The monomer–dimer gas on a three-dimensional net with coordination 3 and 4

The infinite net has sites A to E in each cell (r₁,r₂,r₃). The bonds are A–B, A–E, A–E(0,0,−1), B–C, B–C(0,1,0), C–D, C–D(0,−1,0), D–E(−1,0,0) and their translates, where a bare letter means cell 0. Dimers cover bonds, no two sharing a site, with activity z = 1. Bound the pressure p = lim (ln Z)/N per site.

Bounds are rounded outwards (lower ones down, upper ones up). Gaps and percentages come from the printed numbers.

By Heilmann–Lieb the matching polynomial's roots are real, with squares x ≤ 4(4 − 1) = 12. So p is the mean of g(x) = ½ ln(1 + x), whose derivatives alternate in sign. By Godsil, ⟨xᵏ⟩ counts closed walks of length 2k on the tree of self-avoiding paths.

From A or E, the paths of 1, 2, … steps number 3, 6, 14, 32, 72, and the closed walks of 2, 4, … steps 3, 3² + 3×2 = 15, 3³ + 2×3×6 + 3×2² + 14 = 89, then 581 and 4039.
From B or D, the paths of 1, 2, … steps number 3, 8, 16, 36, 72, and the closed walks of 2, 4, … steps 3, 3² + 2 + 2×3 = 17, 3³ + 2×3×8 + 2² + 2×3² + 16 = 113, then 807 and 6003.
From C, the paths of 1, 2, … steps number 4, 8, 20, 36, 80, and the closed walks of 2, 4, … steps 4, 4² + 4×2 = 24, 4³ + 2×4×8 + 4×2² + 20 = 164, then 1192 and 8972.
With one ring of 4 bonds per cell, the mean first departs from that on the tree of all non-reversing paths at k = 4: 3976/5 − 8×1/5 = 3968/5.

For k = 0, 1, …, the moments mₖ = ⟨xᵏ⟩ begin 1, 16/5, 88/5, 568/5, 3968/5, 29056/5, 219448/5, 1693736/5. The means of (12 − x)xᵏ begin 44/5, 104/5, 488/5, 2848/5, 3712, 129224/5.

A Gauss, Radau or Lobatto rule replaces the spectrum by a few weighted nodes with the same moments up to order K, fixing none, one or both ends of x's range as nodes. The others are the roots of a polynomial that is orthogonal under the weight which vanishes at those ends. The rule integrates a Hermite interpolant of g, whose remainder has one sign, so rules with a node at 0 give lower bounds and the others upper bounds.
K = 1: Lobatto gives (11/15) g(0) + (4/15) g(12), so p ≥ 0.341.
   Gauss gives g(16/5), so p ≤ 0.718.
K = 2: Radau gives (23/55) g(0) + (32/55) g(11/2), so p ≥ 0.544.
   Radau gives (242/265) g(26/11) + (23/265) g(12) ≈ 0.5539 + 0.1113, so p ≤ 0.666.
K = 3: Lobatto gives (111/305) g(0) + 0.6066 g(61/13) + (14/475) g(12) ≈ 0 + 0.527 + 0.038, so p ≥ 0.565.
   Gauss, from the roots of 23x² − 179x + 168, gives 0.62346 g(1.0917) + 0.37654 g(6.6909) ≈ 0.2300 + 0.3841, so p ≤ 0.615.
K = 4: Radau, from the roots of 21x² − 211x + 415, gives (547/2075) g(0) + 0.4749 g(2.684) + 0.2615 g(7.364) ≈ 0 + 0.3096 + 0.2777, so p ≥ 0.587.
   Radau, from the roots of 333x² − 2330x + 1814, gives 0.5686 g(0.8923) + 0.42135 g(6.1047) + 0.01003 g(12) ≈ 0.1813 + 0.4131 + 0.0129, so p ≤ 0.608.
K = 5: Lobatto, from the roots of 907x² − 8444x + 14784, gives 0.2423 g(0) + 0.45296 g(2.3380) + 0.30146 g(6.9719) + 0.003271 g(12) ≈ 0 + 0.27299 + 0.31290 + 0.00419, so p ≥ 0.5900.
   Gauss, from the roots of 547x³ − 6680x² + 20024x − 8648, gives 0.4333 g(0.5174) + 0.37203 g(3.9407) + 0.19471 g(7.7540) ≈ 0.09034 + 0.29716 + 0.21121, so p ≤ 0.5988.
K = 6: Radau, from the roots of 1081x³ − 15539x² + 63061x − 63289, gives 0.1924 g(0) + 0.360453 g(1.50050) + 0.29398 g(4.8821) + 0.15314 g(7.9920) ≈ 0 + 0.16518 + 0.26045 + 0.16817, so p ≥ 0.5938.
   Radau, from the roots of 53734x³ − 619133x² + 1707658x − 647590, gives 0.4054 g(0.4497) + 0.3683 g(3.574) + 0.22525 g(7.4982) + 0.001035 g(12) ≈ 0.0753 + 0.2800 + 0.2410 + 0.0013, so p ≤ 0.5976.

Gaps are relative to the last row's midpoint, p ≈ 0.595, and some odd K are skipped.
K | p ≥ | p ≤ | gap/p
6 | 0.5938 | 0.5976 | 0.64%
7 | 0.5943 | 0.5960 | 0.29%
8 | 0.59499 | 0.59578 | 0.13%
10 | 0.59525 | 0.59543 | 0.030%
12 | 0.595308 | 0.595347 | 0.0066%
14 | 0.5953206 | 0.5953295 | 0.0015%
16 | 0.5953234 | 0.5953255 | 0.00035%
These rules and 16 exact moments took 0.5 s. The Mayer series begins 8/5 − 22/5 + 284/15 − 496/5 ≈ −83.07, with growing terms. At K = 8, knowing only x ≤ 24 gives p ≤ 0.59590, and having no ceiling p ≤ 0.59600, which multiply the gap by 1.2 and 1.3.

The covered share of the sites is ρ = ⟨zx/(1 + zx)⟩. Its derivatives in x alternate too, and the rules without the top node are Padé approximants. These are the first few.
ρ ≤ 16z/(5 + 16z) ≤ 0.7620
ρ ≥ 32z/(10 + 55z) ≥ 0.4923
ρ ≤ (368z + 840z²)/(115 + 895z + 840z²) ≤ 0.6530
ρ ≥ (336z + 1528z²)/(105 + 1055z + 2075z²) ≥ 0.5761
ρ ≤ (8752z + 58744z² + 43240z³)/(2735 + 33400z + 100120z² + 43240z³) ≤ 0.6170
K = 16 gives 0.603501 ≤ ρ ≤ 0.603525. The Bethe approximation, which ignores rings, gives p ≈ 0.59498, and that lies 0.058% of p below the lower bound.